Bosons with attraction between neighbours on the chain at filling 1

Each site of the infinite chain holds any number of bosons, n = b†b. A site has 2 neighbours.
H = −Σ_⟨ij⟩ K_ij − (3/2) Σ_⟨ij⟩ n_i n_j + Σ u_i, with K_ij = b_i†b_j + h.c. and u = 5n(n − 1).
Bound e, the lowest energy per site at mean density ⟨n⟩ = 1.

Bounds and percentage ranges are rounded outwards (lower ends down, upper ends up). Gaps and other percentages come from the printed numbers.

Anderson's bound writes H as a sum of overlapping cluster Hamiltonians h, each at least its lowest level. Single bonds need no chemical potential here. Each h conserves N = Σ n, so small N can be diagonalized (levels at or near the minimum are rounded down, to certified floors). For the tail of large N, h is bounded by a sum of one-site floors, since ±K_ij ≤ n_i + n_j, and 2n_i n_j ≤ n_i² + n_j².
A bond has h = −K₁₂ − (3/2)n₁n₂ + ½(u₁ + u₂). On |1, 1⟩, |2, 0⟩ (symmetrized) it is [−3/2, −2; −2, 5]. For N = 0…2 the lowest levels are 0, −1, −2.06609. For whole n the floor is 1.75n² − 3.5n ≥ 2n − 4 on each end, so h ≥ 2N − 8, which is at least −2 from N = 3 on. So e ≥ −2.06609 ≥ −2.0661.

For the star of bonds around a site, let h be 0.76u − 1.44n at the centre, plus the mean of 0.24u + 1.5n − K − 1.5n n_centre over its 2 neighbours. For N = 0…6 the lowest levels are 0, −1.6485, −1.8512, −1.8575, −1.083, −0.0343, 1.4645. For whole n the floor is 3.05n² − 6.24n ≥ n − 4.19 on the centre and 0.225n² − 0.35n ≥ n − 2.025 on each of 2 tips, so h ≥ N − 8.24, which is at least −1.24 from N = 7 on. The stars add up to H with u replaced by u + 0.06n, so e ≥ −0.06 − 1.8575 ≥ −1.9175.

Trial states bound e from above. The best Gutzwiller product of one-site states that was found has probabilities P(0), P(1), … ≈ 0.041, 0.919, 0.040, <0.001, … with |⟨b⟩| = 0.47. From its unrounded amplitudes, on-site energy 0.40743, neighbours' interaction −1.5 and hopping −0.44106 give e ≤ −1.5336. Products of clusters of 2 sites, holding 1/2 of the bonds, give −1.6689. A pair gas starts from n = 1 everywhere, with energy −1.5. Exciting a bond to (|2, 0⟩ + |0, 2⟩)/√2 costs Δ = 23/2, with matrix element τ = 2. Let ψ be the square root of a distribution that excites disjoint bonds with weight y² each, y = 0.16. As ψ ≥ 0 and no off-diagonal element of H is positive, other hops can be dropped, and a bond that is excited with probability w adds at most w(Δ − 2τ/y). The monomer–dimer recursion gives w ≥ 0.023787. With 1 bond per site that adds at most −0.3211, so e ≤ −1.8211. Matrix-product states of bond dimension 2, 4, 8 and 12 give −1.7149, −1.8481, −1.8482 and −1.8483.

In the table, a cluster's bonds first have equal weights within a class, each with its share of its ends. Then each u, n, K_ij and n_i n_j gets its own weight. The chemical potential is optimized for every entry. Sectors up to the listed N are certified one by one, on symmetric states, which hold the lowest level by Perron–Frobenius. An asterisk means that the tail's floor is reached, so a higher N could do better. Gaps from the reweighted bounds to −1.8483 are relative to T = 0.696, the size of the hopping energy in the matrix-product state.
clusters | sites | N ≤ | states in the largest sector | e ≥ (equal) | e ≥ (reweighted) | gap | seconds
bonds | 2 | 24 | 13 | −2.0661 | −2.0661 | 31% | 0.07
stars | 3 | 6 | 16 | −1.9439 | −1.9175 | 9.9% | 0.07
4 consecutive sites | 4 | 9 | 110 | −1.9099 | −1.8735* | 3.6% | 0.3
5 consecutive sites | 5 | 14 | 1548 | −1.8942 | −1.8588 | 1.5% | 1
6 consecutive sites | 6 | 23 | 49140 | −1.8850 | −1.8532 | 0.70% | 48
7 consecutive sites | 7 | 19 | 88660 | −1.8789 | −1.8517* | 0.49% | 63
8 consecutive sites | 8 | 17 | 173052 | −1.8745 | −1.8517* | 0.49% | 140

For the 7 consecutive sites, leaving the weights of n, of u or of the bonds unoptimized gives −1.8542, −1.8739 or −1.8671. With all weights free, also making equivalent sites agree on every P(n) up to n = 4 gives −1.8504. Thus −1.8504 ≤ e ≤ −1.8483, and the Gutzwiller bound is too high by 45% to 46% of T.

With the hopping scaled by s, using reweighted 5 consecutive sites:
s | e ≥ | Gutzwiller e ≤ | its largest |⟨b⟩|
1/4 | −1.5219 | −1.5000 | 0
1/2 | −1.5876 | −1.5000 | 0
3/4 | −1.6990 | −1.5000 | 0
5/4 | −2.0690 (limited by the tail) | −1.7069 | 0.67
3/2 | −2.3290 (limited by the tail) | −1.9671 | 0.76
2 | −2.9749 | −2.6270 | 0.85
As e is concave in s, the true hopping energy at s = 1 is at least (−2.069 + 1.8483)/0.25 = −0.8828 and at most (−1.8483 + 1.699)/0.25 = −0.5972.